Certifying the spin gap of a C₁₁H₁₁ radical with one square in the Hubbard model

The molecule is C₁₁H₁₁, with the SMILES [CH2]C(=CC=CC=C)C1=CC=C1. Its 11 carbons, numbered in that order, have one π orbital each, and the 11 bonds are 1–2–…–7, 8–9–10–11, 2–8 and 8–11. The Hamiltonian is H = −t Σ hᵢⱼ + U Σ nᵢ↑nᵢ↓, where hᵢⱼ = Σσ (c†ᵢσ cⱼσ + h.c.) hops along a bond. Here t = 1 and U = 3, so energies are in units of t.

For 11 π electrons in this finite lattice model, E(S) is the lowest energy with total spin S. Which spin lies lowest, and by how much?

Bounds are rounded outwards (lower ones down, upper ones up). Gaps and percentages come from the rounded numbers.

The Hückel levels are ±2.265, ±1.789, ±1.414, ±0.818 and 0 (three times), so 11 free electrons leave an open shell, with three in the three orbitals at 0. That level is spanned by |1⟩ − |3⟩ + |5⟩ − |7⟩, |1⟩ − |8⟩ + |10⟩ and |9⟩ − |11⟩. Atoms 1, 3, 5, 7, 8 and 10 form one sublattice, against five in the other, so Lieb's theorem gives S = 1/2, but not the size of the gap. The table has the first four of the six possible spins.

S | multiplets | free electrons | E(S) ≤ (Lanczos vector)
1/2 | 104,544 | −12.57 | −7.091
3/2 | 81,675 | −12.57 | −6.912
5/2 | 24,200 | −10.94 | −5.983
7/2 | 2,904 | −8.11 | −4.392

The trial states suggest Δ = E(3/2) − E(1/2) ≈ 0.179, but a positive lower bound on Δ needs a lower bound on E(3/2) above −7.091. We minimize ⟨H⟩ over moments for which ⟨A†B⟩ is a positive semidefinite matrix, and verify the dual solution in interval arithmetic. The sector enters as ⟨A†Z⟩ = 0 for Z = Σnᵢ − 11 and the total Sᶻ − S and S⁺, which annihilate a multiplet's top state. Moments are averaged over particle–hole conjugation and the symmetry (9↔11). Rung 0 draws A and B from 1, cᵢσ, nᵢ, nᵢ↑nᵢ↓, cᵢ↑cᵢ↓ and the spins Sᵢ, and each later rung adds a family, all together with adjoints, spin-rotated images and i ↔ j.

rung | added | moments | seconds | E(1/2) ≥ | E(3/2) ≥ | Δ ≥ | Δ ≤
0 | – | 387 and 387 | 0.4 | −12.574 | −12.574 | −5.483 | 5.662
1 | nᵢ↓cᵢ↑ on the 11 atoms | 524 and 524 | 0.7 | −7.997 | −7.541 | −0.450 | 1.085
2 | Sᶻᵢcⱼ↑ + S⁻ᵢcⱼ↓ on the 11 bonds | 985 and 985 | 2.7 | −7.434 | −7.171 | −0.080 | 0.522
3 | Sᶻᵢcₖ↑ + S⁻ᵢcₖ↓ on the 11 pairs i, k two bonds apart | 1761 and 1761 | 11 | −7.273 | −7.088 | 0.003 | 0.361
4 | nᵢcⱼ↑ on the 11 bonds | 2677 and 2677 | 35 | −7.260 | −7.064 | 0.027 | 0.348
5 | c†ⱼ↓cᵢ↑cᵢ↓ on the 11 bonds | 3814 and 3814 | 63 | −7.223 | −7.021 | 0.070 | 0.311
6 | c†ᵢσ cⱼσ′ and cᵢσ cⱼσ′ on the 11 bonds | 4310 and 4310 | 95 | −7.219 | −7.017 | 0.074 | 0.307

Rung 3 is the first to prove Δ > 0, and the last bracket is 130% as wide as the expected gap. For the other spins, rung 1 without the condition on S⁺ gives E(S) ≥ −6.525 for all S ≥ 5/2. So the ground state is a doublet, and these bounds put every other spin at least 0.074 higher. The differences of each rung's two lower bounds, 0.456, 0.263, 0.185, 0.196, 0.202 and 0.202 from rung 1 on, are only estimates. At rung 3, a rotation-invariant mixture with only ⟨S²⟩ ≥ 15/4 has 865 moments and gives E(3/2) ≥ −7.275, a loss of 0.187. Keeping Sᶻ = 3/2 but dropping the condition on S⁺ gives −7.088, with no loss at these digits.

Some uncertified moments at rung 6, beside the symmetry-averaged trial states', are:

moment | S = 1/2, optimum | S = 1/2, trial | S = 3/2, optimum | S = 3/2, trial
⟨Sᶻ₁⟩ | 0.127 | 0.189 | 0.314 | 0.307
⟨Sᶻ₂⟩ | −0.034 | −0.069 | −0.067 | −0.099
⟨Sᶻ₃⟩ | 0.109 | 0.183 | 0.181 | 0.211
⟨Sᶻ₄⟩ | −0.044 | −0.087 | −0.063 | −0.102
⟨Sᶻ₅⟩ | 0.113 | 0.183 | 0.176 | 0.201
⟨Sᶻ₆⟩ | −0.042 | −0.074 | −0.059 | −0.082
⟨Sᶻ₇⟩ | 0.119 | 0.174 | 0.194 | 0.189
⟨Sᶻ₈⟩ | 0.026 | 0.077 | 0.176 | 0.205
⟨h₁₂⟩ | 1.135 | 1.198 | 1.054 | 1.121
⟨h₂₃⟩ | 0.919 | 0.865 | 0.901 | 0.856
⟨h₂₈⟩ | 0.849 | 0.807 | 0.928 | 0.909
⟨h₃₄⟩ | 1.136 | 1.134 | 1.137 | 1.141
⟨h₄₅⟩ | 1.115 | 1.112 | 1.097 | 1.108
⟨h₅₆⟩ | 0.979 | 0.928 | 0.966 | 0.930
⟨h₆₇⟩ | 1.305 | 1.358 | 1.299 | 1.356
⟨h₈₉⟩ | 0.818 | 0.808 | 0.772 | 0.760
electrons per orbital at −1.414 | 1.856 | 1.843 | 1.846 | 1.846
electrons per orbital at −0.818 | 1.753 | 1.750 | 1.720 | 1.756
electrons per orbital at 0.000 | 1.000 | 1.000 | 1.000 | 1.000
electrons per orbital at 0.818 | 0.247 | 0.250 | 0.280 | 0.244
electrons per orbital at 1.414 | 0.144 | 0.157 | 0.154 | 0.154

For other values of U the first rungs give these lower bounds on Δ.

U | E(1/2) ≤ | E(3/2) ≤ | difference | rung 1 | rung 2 | rung 3
1 | −10.335 | −10.303 | 0.032 | −0.095 | −0.026 | −0.003
2 | −8.519 | −8.415 | 0.104 | −0.289 | −0.057 | −0.003
4 | −5.990 | −5.754 | 0.236 | −0.545 | −0.096 | 0.015
8 | −3.538 | −3.270 | 0.268 | −0.538 | −0.112 | 0.054
16 | −1.876 | −1.704 | 0.172 | −0.334 | −0.078 | 0.058